Hydrogen in a lens-shaped cavity and an electric field

Hard paraboloids keep an electron to r + z < 2 and r − z < 3, with H = −½∇² − 1/r − z, in atomic units. Enclose E, the lowest level with L_z = 1, in the 3D continuum.

Bounds are rounded outwards (lower ones down, upper ones up), as are the least and greatest ratios before they are added. Gaps come from the printed numbers.

The cavity runs from z = −1.5 to 1, so the free atom gives E ≥ −0.125 − 1.

With ξ = r + z, η = r − z and ψ = (x + iy) f(ξ)g(η), r(H − ε)ψ/ψ = α(ξ) + β(η) − 1, where
  αf = −ξf″ − 2f′ + (−0.25ξ² − ½εξ)f,
  βg = −ηg″ − 2g′ + (0.25η² − ½εη)g.
For positive f and g that vanish at the wall, min α + min β ≥ 1 proves E ≥ ε, and max α + max β ≤ 1 proves E ≤ ε, since (H − ε)ψ/ψ then has one sign (Barta). Put ξ = 2t in f and η = 3t in g, with derivatives in t from now on. When a quotient's numerator and denominator are expanded in t^j(1 − t)^(n − j), it is a weighted mean of the ratios of their coefficients.

At ε = 2.4:
  αf = −½t f″ − f′ − (2.4t + t²)f, and a finite α needs f″(1) = −2f′(1),
  f = (1 − t)(7 + t − 2t² − 2t³ + t⁴) = 7 − 6t − 3t² + 3t⁴ − t⁵,
  α = (6 − 1.8t + 5.6t² − 11.2t³ + 6.8t⁴ − 0.4t⁵ − t⁶)/(7 + t − 2t² − 2t³ + t⁴),
  with ratios 6/7 ≈ 0.857, 34.2/43 ≈ 0.795, 86.6/108 ≈ 0.802, 113.2/140 ≈ 0.809, 78.8/98 ≈ 0.804, 29/35 ≈ 0.829, 4/5 ≈ 0.800.
  12βg = −4t g″ − 8g′ − (43.2t − 27t²)g, and a finite β needs g″(1) = −2g′(1),
  g = (1 − t)(9 + 5t − 14t² + 7t³ − t⁴) = 9 − 4t − 19t² + 21t³ − 8t⁴ + t⁵,
  β = (32 + 99.2t − 493t² + 859.8t³ − 680.4t⁴ + 232.2t⁵ − 27t⁶)/[12(9 + 5t − 14t² + 7t³ − t⁴)],
  with ratios 32/108 ≈ 0.296, 291.2/708 ≈ 0.411, 483/1752 ≈ 0.276, 519.8/2172 ≈ 0.239, 413/1452 ≈ 0.284, 166.8/504 ≈ 0.331, 22.8/72 ≈ 0.317.
Since 0.79 + 0.23 > 1, E ≥ 2.4.

At ε = 2.8:
  αf = −½t f″ − f′ − (2.8t + t²)f,
  f = (1 − t)(4 + t − t² − 2t³ + t⁴) = 4 − 3t − 2t² − t³ + 3t⁴ − t⁵,
  α = (3 − 2.2t + 8.2t² − 13.2t³ + 6.6t⁴ − 0.8t⁵ − t⁶)/(4 + t − t² − 2t³ + t⁴),
  with ratios 3/4 ≈ 0.750, 15.8/25 ≈ 0.632, 42.2/64 ≈ 0.659, 57.6/84 ≈ 0.686, 39.2/59 ≈ 0.664, 12.6/21 ≈ 0.600, 0.6/3 ≈ 0.200.
  3βg = −t g″ − 2g′ − (12.6t − 6.75t²)g,
  g = (1 − t)(4 + 3t − 6t² + 2t³) = 4 − t − 9t² + 8t³ − 2t⁴,
  β = (2 + 5.6t − 50.8t² + 95.85t³ − 65.7t⁴ + 13.5t⁵)/[3(4 + 3t − 6t² + 2t³)],
  with ratios 2/12 ≈ 0.167, 15.6/69 ≈ 0.226, −8.4/138 ≈ −0.061, −2.95/126 ≈ −0.023, 6/54 ≈ 0.111, 0.45/9 ≈ 0.050.
Since 0.75 + 0.23 < 1, E ≤ 2.8.

Polynomials fitted to flatten α and β do better, and are checked exactly. Numerical solutions guide the fits and each ε. The ranges are taken at ε ≈ E, and gaps are relative to the rise 2.65 above the free level. Degree 2 gave no enclosure.
degree | range of α | range of β | lower | upper | relative gap | seconds
3 | 0.40 | 0.89 | 2.1 | 4.2 | 0.79 | 0.2
4 | 0.15 | 0.068 | 2.38 | 2.64 | 0.098 | 0.2
6 | 0.0023 | 0.0060 | 2.5209 | 2.5299 | 0.0034 | 0.1
8 | 1.5e-5 | 1.7e-4 | 2.52519 | 2.52540 | 7.9e-5 | 0.2
11 | 1.2e-8 | 2.4e-7 | 2.52529671 | 2.52529698 | 1.0e-7 | 0.2
15 | 6.9e-14 | 7.0e-12 | 2.5252968449065 | 2.5252968449162 | 3.7e-12 | 0.3
α and β approach the separation constants 0.7634 and 0.2366 (uncertified).

Varying the coefficient of z:
coefficient of z | lower | upper
1 | 1.93138 | 1.93139
0 | 2.26095 | 2.26096
−1 | 2.52529 | 2.52530
−2 | 2.72322 | 2.72323
E is concave in that coefficient, so at −1 the chords give −0.265 ≤ ⟨z⟩ ≤ −0.197.